Two-electron density-matrix bounds for hypofluorous acid (HOF) with F–O–H at 180°, (12e, 8o)

The model geometry is Cs, with these bond lengths in Å: O–F 1.40; O–H 0.97. Angle: H–O–F 99°. From there the angle F–O–H is set to 180°. H is the Coulomb Hamiltonian of 12 electrons in the 8 natural orbitals of a ¹A′ CASSCF/cc-pVDZ solution, with 3 inner orbitals (2 a′, 1 a″) kept full. This finite model is defined by its integrals in double precision, and its lower bounds say nothing about the continuum.

Orbitals (Cs labels; main atomic weights; outer means beyond the valence shells):
1 (a′): mixed; F 2p 36%, O 2s 30%, O 2p 18%
2 (a′): on F; F 2s 84%, F 2p 10%
3 (a′): mixed; F 2p 48%, O 2s 32%
4 (a″): π*(O–F); O 2p 64%, F 2p 36%
5 (a′): π on O; O 2p 82%
6 (a′): σ(O–F); F 2p 52%, O 2p 37%
7 (a′): σ*(O–F); F 2p 46%, O 2p 30%
8 (a′): outer O p

The determinant Φ with occupations |22222200⟩ lies at −174.6104 hartree. E is H's lowest singlet eigenvalue, in millihartree (mEh) from there, and −E will be called the correlation energy. How closely does each positivity condition bound E, and what does it forbid?

Energy bounds are rounded outwards (lower ones down, upper ones up). The gaps and percentages that follow come from the printed numbers, and are rounded down where marked ≥.

⟨H⟩ is linear in the one- and two-electron density matrices (the moments), so its minimum under conditions that every state obeys is a lower bound, here certified in interval arithmetic. The minimizing moments are called the optimum. With annihilators a, occupations n = a†a and their total N, ⟨B†B⟩ ≥ 0 for any linear combination B of monomials aa (D), a†a† (Q) or a†a (G). For aaa (T1) or a†aa (T2), the three-electron terms cancel in ⟨B†B + BB†⟩ ≥ 0. The moments are spin-invariant, and obey the sum rules ⟨X(N − 12)⟩ = ⟨XS_z⟩ = 0 for X = 1 or a†a. So the 12 electrons form 21 singlet and 45 triplet pairs, and the 4 holes 3 and 3. The 751 distinct moments fill blocks of these sizes.
operators | A′ | A″
D, Q, spin 0 | 29 | 7
D, Q, spin 1 | 21 | 7
G, spin 0 | 50 | 14
G, spin 1 | 50 | 14
T1, spin 1/2 | 119 | 49
T1, spin 3/2 | 35 | 21
T2, spin 1/2 | 364 | 148
T2, spin 3/2 | 154 | 70

H couples Φ by V = 249 mEh to a function with occupations |22222020⟩ that lies Δ = 1177 above it, so those two alone reach about Δ/2 − √(V² + Δ²/4) = −51. Full CI (224 ¹A′ functions) gives a state Ψ with the leading weights |22222200⟩ 0.952, |22222020⟩ 0.034, |22221111⟩ 0.0033, |22220202⟩ 0.0032, |22202220⟩ 0.0023, |22220220⟩ 0.0018 and occupations 2.000, 1.999, 1.998, 1.995, 1.984, 1.928, 0.084, 0.013. Ψ proves E ≤ −77.2051 and is numerically exact, so a lower bound's gap to that is its own slack. Among cheaper upper bounds, CISD (69 functions) gives −75.99 and CISDT (159 functions) gives −76.30.

In the ladder, Pauli caps each spin orbital at one electron. An eigenvalue is the least value of a condition's mean square over B with coefficients of norm 1, and the last column has those below −10⁻⁵ of the next two conditions, at each optimum.
conditions | E ≥ | gap | gap over −E | seconds | eigenvalues
D | −20079 | 20001.7949 | 25907% | 0.3 | Q −4.9, G −30
D+Pauli | −14564 | 14486.7949 | 18764% | 0.3 | Q −1.0, G −10
DQ | −166.5 | 89.2949 | 116% | 0.3 | G −0.23, T1 −0.10
DG | −133.6 | 56.3949 | 73% | 0.4 | Q −0.19, T1 −0.18
DQG | −79.185 | 1.9799 | 2.6% | 0.5 | T1 −0.0015, T2 −0.0028
DQG+T1 | −78.489 | 1.2839 | 1.7% | 1.1 | T2 −0.0011
DQG+T2 | −77.2435 | 0.0384 | 0.050% | 7.0 | –
DQG+T1+T2 | −77.2435 | 0.0384 | 0.050% | 7.4 | –

D alone lets orbital 2 [on F] hold 5.04 electrons, and Pauli closes 28% of the D gap.

The D+Pauli optimum violates Q, for example on orbital 2 [on F]. For B = a†₂↑a†₂↓, B†B = (1−n₂↑)(1−n₂↓) = 1 − n₂↑ − n₂↓ + n₂↑n₂↓ has the mean 0.001 in Ψ, but −0.985 in that optimum. In all, Q closes 99.4% of the D+Pauli gap. Imposing this inequality alone gives E ≥ −14257, or 2.1% of the gain from Q.

The DQ optimum violates G, for example on orbitals 5 [π on O], 6 [σ(O–F)], 7 [σ*(O–F)] and 8 [outer O p]. Take B₁ = a†₇↑a₆↑, B₂ = a†₆↓a₇↓ and B₃ = a†₅↑a₈↑.
rounded mean of | Ψ | DQ
B₁†B₁ = n₆↑(1−n₇↑) = n₆↑ − n₆↑n₇↑ | 0.958 | 0.945
B₂†B₂ = (1−n₆↓)n₇↓ = n₇↓ − n₆↓n₇↓ | 0.036 | 0.040
B₃†B₃ = (1−n₅↑)n₈↑ = n₈↑ − n₅↑n₈↑ | 0.006 | 0.039
B₁†B₂ = a†₆↑a₇↑a†₆↓a₇↓ = a†₆↑a†₆↓a₇↓a₇↑ | −0.180 | −0.210
B₁†B₃ = a†₆↑a₇↑a†₅↑a₈↑ = −a†₅↑a†₆↑a₈↑a₇↑ | −0.026 | −0.191
B₂†B₃ = a†₇↓a₆↓a†₅↑a₈↑ = −a†₅↑a†₇↓a₈↑a₆↓ | 0.006 | 0.000
For B = B₁ + 2B₂ + 2B₃, the last column gives ⟨B†B⟩ = 0.945 + 4×0.040 + 4×0.039 − 4×0.210 − 4×0.191 + 8×0.000 = −0.343, against 0.350 in Ψ. In all, G closes 98% of the DQ gap. Imposing this 3×3 block alone gives E ≥ −142.4, or 28% of the gain from G. All of G on these 4 orbitals gives E ≥ −93.83, or 83% of that gain.

The DG optimum violates Q, for example on orbitals 6 [σ(O–F)] and 7 [σ*(O–F)]. For B = a†₆↑a†₇↑, B†B = (1−n₆↑)(1−n₇↑) = 1 − n₆↑ − n₇↑ + n₆↑n₇↑ has the rounded mean 0.000 in Ψ, but −0.037 in that optimum. In all, Q closes 96% of the DG gap. Imposing this inequality alone gives E ≥ −116.9, or 31% of the gain from Q. All of Q on these 2 orbitals gives E ≥ −114.4, or 35% of that gain.

The DQG optimum violates T1, for example on orbitals 5 [π on O], 6 [σ(O–F)], 7 [σ*(O–F)] and 8 [outer O p]. Take B₁ = a₈↑a₇↓a₇↑, B₂ = a₈↑a₆↑a₅↓ and B₃ = a₈↑a₅↓a₅↑ (braces are anticommutators).
rounded mean of | Ψ | DQG
{B₁†, B₁} = n₇↑n₇↓n₈↑ + (1−n₇↑)(1−n₇↓)(1−n₈↑) = 1 − n₇↑ − n₇↓ − n₈↑ + n₇↑n₇↓ + n₇↑n₈↑ + n₇↓n₈↑ | 0.95215 | 0.95269
{B₂†, B₂} = n₅↓n₆↑n₈↑ + (1−n₅↓)(1−n₆↑)(1−n₈↑) | 0.00232 | 0.00262
{B₃†, B₃} = n₅↑n₅↓n₈↑ + (1−n₅↑)(1−n₅↓)(1−n₈↑) | 0.00248 | 0.00243
{B₁†, B₂} = [n₈↑ + (1−n₈↑)]a†₇↑a†₇↓a₆↑a₅↓ = a†₇↑a†₇↓a₆↑a₅↓ | 0.00082 | 0.00174
{B₁†, B₃} = [n₈↑ + (1−n₈↑)]a†₇↑a†₇↓a₅↓a₅↑ = a†₇↑a†₇↓a₅↓a₅↑ | −0.04133 | −0.04595
{B₂†, B₃} = −[n₅↓n₈↑ − (1−n₅↓)(1−n₈↑)]a†₆↑a₅↑ = (1 − n₅↓ − n₈↑)a†₆↑a₅↑ | −0.00085 | −0.00097
For B = B₁ + 6B₂ + 19B₃, the last column gives ⟨B†B + BB†⟩ = 0.95269 + 36×0.00262 + 361×0.00243 + 12×0.00174 − 38×0.04595 − 228×0.00097 = −0.02214, against 0.17645 in Ψ. In all, T1 closes 35% of the DQG gap. Imposing this 3×3 block alone gives E ≥ −79.183, or 0.3% of the gain from T1. All of T1 on these 4 orbitals gives E ≥ −79.103, or 12% of that gain.

The DQG optimum violates T2, for example on orbitals 5 [π on O], 7 [σ*(O–F)] and 8 [outer O p]. Take B₁ = a†₅↓a₈↑a₇↑ and B₂ = a†₇↓a₈↑a₅↑.
rounded mean of | Ψ | DQG
{B₁†, B₁} = (1−n₅↓)n₇↑n₈↑ + n₅↓(1−n₇↑)(1−n₈↑) = n₅↓ − n₅↓n₇↑ − n₅↓n₈↑ + n₇↑n₈↑ | 0.95217 | 0.95256
{B₂†, B₂} = n₅↑(1−n₇↓)n₈↑ + (1−n₅↑)n₇↓(1−n₈↑) | 0.00239 | 0.00195
{B₁†, B₂} = −[n₈↑ + (1−n₈↑)]a†₇↑a†₇↓a₅↓a₅↑ = −a†₇↑a†₇↓a₅↓a₅↑ | 0.04133 | 0.04595
In the last column the cross term's size exceeds the Cauchy–Schwarz limit √(0.95256×0.00195) = 0.04310. For B = B₁ − 18B₂, ⟨B†B + BB†⟩ = 0.95256 + 324×0.00195 − 36×0.04595 = −0.06984, against 0.23865 in Ψ. In all, T2 closes 98% of the DQG gap. Imposing this 2×2 block alone gives E ≥ −79.179, or 0.3% of the gain from T2. All of T2 on these 3 orbitals gives E ≥ −79.150, or 1.8% of that gain.

The DQG+T1 optimum violates T2, for example on orbitals 4 [π*(O–F)] and 7 [σ*(O–F)]. For B = a†₄↓a₇↑a₄↑, {B†, B} = n₄↑(1−n₄↓)n₇↑ + (1−n₄↑)n₄↓(1−n₇↑) = n₄↓ − n₄↑n₄↓ + n₄↑n₇↑ − n₄↓n₇↑ has the rounded mean 0.00000 in Ψ, but −0.00008 in that optimum. In all, T2 closes 97% of the DQG+T1 gap. Imposing this inequality alone gives E ≥ −78.481, or 0.6% of the gain from T2. All of T2 on these 2 orbitals gives E ≥ −78.481, or 0.6% of that gain.

The optima's moments, here and above, are uncertified. In this selection, n with no arrow counts both spins.
rounded mean of | Ψ | DQG+T1+T2 | DQG+T1 | DQG | DQ
n₁ | 2.000 | 1.999 | 1.999 | 1.999 | 1.995
n₂ | 1.999 | 1.999 | 1.999 | 1.999 | 1.997
n₃ | 1.998 | 1.998 | 1.997 | 1.997 | 1.990
n₄ | 1.995 | 1.995 | 1.995 | 1.995 | 1.994
n₅ | 1.984 | 1.984 | 1.983 | 1.982 | 1.912
n₆ | 1.928 | 1.928 | 1.927 | 1.926 | 1.921
n₇ | 0.084 | 0.084 | 0.087 | 0.087 | 0.110
n₈ | 0.013 | 0.013 | 0.014 | 0.014 | 0.081
a†₇↑a†₇↓a₆↓a₆↑ | −0.180 | −0.180 | −0.181 | −0.181 | −0.210
a†₈↑a†₈↓a₅↓a₅↑ | −0.058 | −0.058 | −0.058 | −0.060 | −0.198
a†₇↑a†₇↓a₄↓a₄↑ | −0.047 | −0.047 | −0.049 | −0.046 | −0.063

So −77.2435 ≤ E ≤ −77.2051. CISD provably holds at least 75.99/79.185 ≥ 95.9% of the correlation energy by DQG, and 75.99/77.2435 ≥ 98.3% by DQG+T1+T2.